Bottom of the lowest band, from local energies, in a body-centred orthorhombic lattice with space group Iba2

A particle in the infinite continuum has H = −∇² + V, where

V = −4 C₁ + 1.5 C₂ − 1.5 C₃
C₁ = cos x cos y
C₂ = sin 2x sin y sin z
C₃ = sin 2z

The coordinates are the phases bᵢ·r of the conventional cell's reciprocal basis, so ∇² = ∂x² + 1.5∂y² + 2∂z², with energies in units of ħ²b₁²/2m. Reciprocal vectors G = (h, j, l) have integer entries with h + j + l even, and |G|² = h² + 1.5j² + 2l². Bound the least energy E₀, which is measured from V's mean.

Bounds are rounded outwards (lower ones down, upper ones up). Percentages come from the printed numbers.

Term by term V ≥ −(4×1 + 1.5×1 + 1.5×1) = −7, and subdividing the cell proves V ≥ v = −5.51. To improve on E₀ ≥ −5.51, write H = (∇ + ∇S)†·(∇ + ∇S) + ε, with S real and periodic. Here ε = V + ∇²S − |∇S|² is the local energy of exp(−S). The first term is nonnegative and annihilates exp(−S), so min ε ≤ E₀ ≤ max ε (Barta).

Build S from C₁, C₂ and C₃. Each symmetrized wave C below has −∇²C = tC, so its coefficient in ∇Cᵢ·∇Cⱼ is that in CᵢCⱼ times (tᵢ + tⱼ − t)/2.

wave | t | size at most
C₁ | 2.5 | 1
C₂ | 7.5 | 1
C₃ | 8 | 1
C₄ = cos 2x | 4 | 1
C₅ = cos 2y | 6 | 1
C₆ = sin 2x sin y cos z | 7.5 | 1
C₇ = cos 2z | 8 | 1
C₈ = sin x sin 2y sin z | 9 | 1
C₉ = cos 2x cos 2y | 10 | 1
C₁₀ = cos x cos y sin 2z | 10.5 | 1
C₁₁ = cos 2y cos 2z | 14 | 1
C₁₂ = cos 4x | 16 | 1
C₁₃ = sin 3x sin 2y sin z | 17 | 1
C₁₄ = cos 4x cos 2y | 22 | 1
C₁₅ = sin 2x sin y cos 3z | 23.5 | 1
C₁₆ = cos 4x cos 2z | 24 | 1
C₁₇ = cos 4x cos 2y cos 2z | 30 | 1
C₁₈ = cos 4z | 32 | 1

C₁² = 1/4 + (1/4) C₄ + (1/4) C₅ + (1/4) C₉, so |∇C₁|² = 5/8 + (1/8) C₄ − (1/8) C₅ − (5/8) C₉
C₁C₂ = (1/4) C₈ + (1/4) C₁₃, so ∇C₁·∇C₂ = (1/8) C₈ − (7/8) C₁₃
C₁C₃ = C₁₀, so ∇C₁·∇C₃ = 0
C₂² = 1/8 − (1/8) C₅ − (1/8) C₇ + (1/8) C₁₁ − (1/8) C₁₂ + (1/8) C₁₄ + (1/8) C₁₆ − (1/8) C₁₇, so |∇C₂|² = 15/16 − (9/16) C₅ − (7/16) C₇ + (1/16) C₁₁ + (1/16) C₁₂ − (7/16) C₁₄ − (9/16) C₁₆ + (15/16) C₁₇
C₂C₃ = (1/2) C₆ − (1/2) C₁₅, so ∇C₂·∇C₃ = 2 C₆ + 2 C₁₅
C₃² = 1/2 − (1/2) C₁₈, so |∇C₃|² = 4 + 4 C₁₈

For S = s₁C₁ + s₂C₂ + s₃C₃, ε has mean −0.625 s₁² − 0.9375 s₂² − 4 s₃², and its terms include C₁ times −4 − 2.5 s₁, C₂ times 1.5 − 7.5 s₂ and C₃ times −1.5 − 8 s₃.

The coefficients −1.6, 0.2 and −0.1875 would make ∇²S cancel V. Tuned for a term-by-term estimate, S = −0.7 C₁ + 0.2 C₂ − 0.18 C₃ gives
ε = −0.47335 − 2.25 C₁ − 0.06 C₃ − 0.06125 C₄ + 0.08375 C₅ + 0.144 C₆ + 0.0175 C₇ + 0.035 C₈ + 0.30625 C₉ − 0.0025 C₁₁ − 0.0025 C₁₂ − 0.245 C₁₃ + 0.0175 C₁₄ + 0.144 C₁₅ + 0.0225 C₁₆ − 0.0375 C₁₇ − 0.1296 C₁₈.
The waves add up to at most 3.559 in size, so E₀ ≥ −4.04.

Tuned for the true minimum, S = −0.91 C₁ + 0.14 C₂ − 0.17 C₃ gives
ε = −0.6515375 − 1.725 C₁ + 0.45 C₂ − 0.14 C₃ − 0.1035125 C₄ + 0.1145375 C₅ + 0.0952 C₆ + 0.008575 C₇ + 0.03185 C₈ + 0.5175625 C₉ − 0.001225 C₁₁ − 0.001225 C₁₂ − 0.22295 C₁₃ + 0.008575 C₁₄ + 0.0952 C₁₅ + 0.011025 C₁₆ − 0.018375 C₁₇ − 0.1156 C₁₈.
Subdivision proves −2.14 ≤ ε ≤ 1.9 everywhere.

Since min ε is concave in S, it can be maximized numerically, and then proved by subdivision. The listed waves join S in order of their terms' sizes in the last ε above. The shortfall is measured from the upper end of −1.4751 ≤ E₀ ≤ −1.4750, which Ritz's method and a Schur complement give in 475 fully symmetric functions (the ground state is positive, so it has that symmetry).

waves in S | rounded coefficients of C₁, C₂, C₃ | E₀ ≥ | relative shortfall | time
C₁, C₂ and C₃ | −0.92, 0.14, −0.17 | −2.14 | 45% | 0.1 s
+ C₉, C₁₃ | −1.2, 0.15, −0.16 | −1.90 | 29% | 0.4 s
+ C₄, C₅, C₁₈ | −1.2, 0.16, −0.18 | −1.70 | 15% | 1.6 s
+ C₆, C₈, C₁₅, C₁₆, C₁₇ | −1.2, 0.17, −0.18 | −1.64 | 11% | 3.5 s
+ C₇, C₁₀, C₁₁, C₁₂, C₁₄ | −1.2, 0.17, −0.18 | −1.63 | 11% | 4.9 s
+ 18 more from the previous row's ε | −1.3, 0.18, −0.18 | −1.521 | 3.1% | 1.5 s

The dual of the first row minimizes the energy over densities subject only to the uncertainty relation ⟨−∇²⟩ ≥ (25/16) ⟨C₁⟩²/⟨5/8 + (1/8) C₄ − (1/8) C₅ − (5/8) C₉⟩ and those for other mixtures of C₁, C₂ and C₃. These means are uncertified:

mean of | relaxed density | ground state
C₁ | 0.64 | 0.55
C₂ | −0.059 | −0.031
C₃ | 0.31 | 0.18
−∇² | 0.97 | 1.1

Second-order perturbation theory gives −4²×(1/4)/2.5 − 1.5²×(1/8)/7.5 − 1.5²×(1/2)/8 ≈ −1.778, which is provably too low, by about 21% of |E₀|.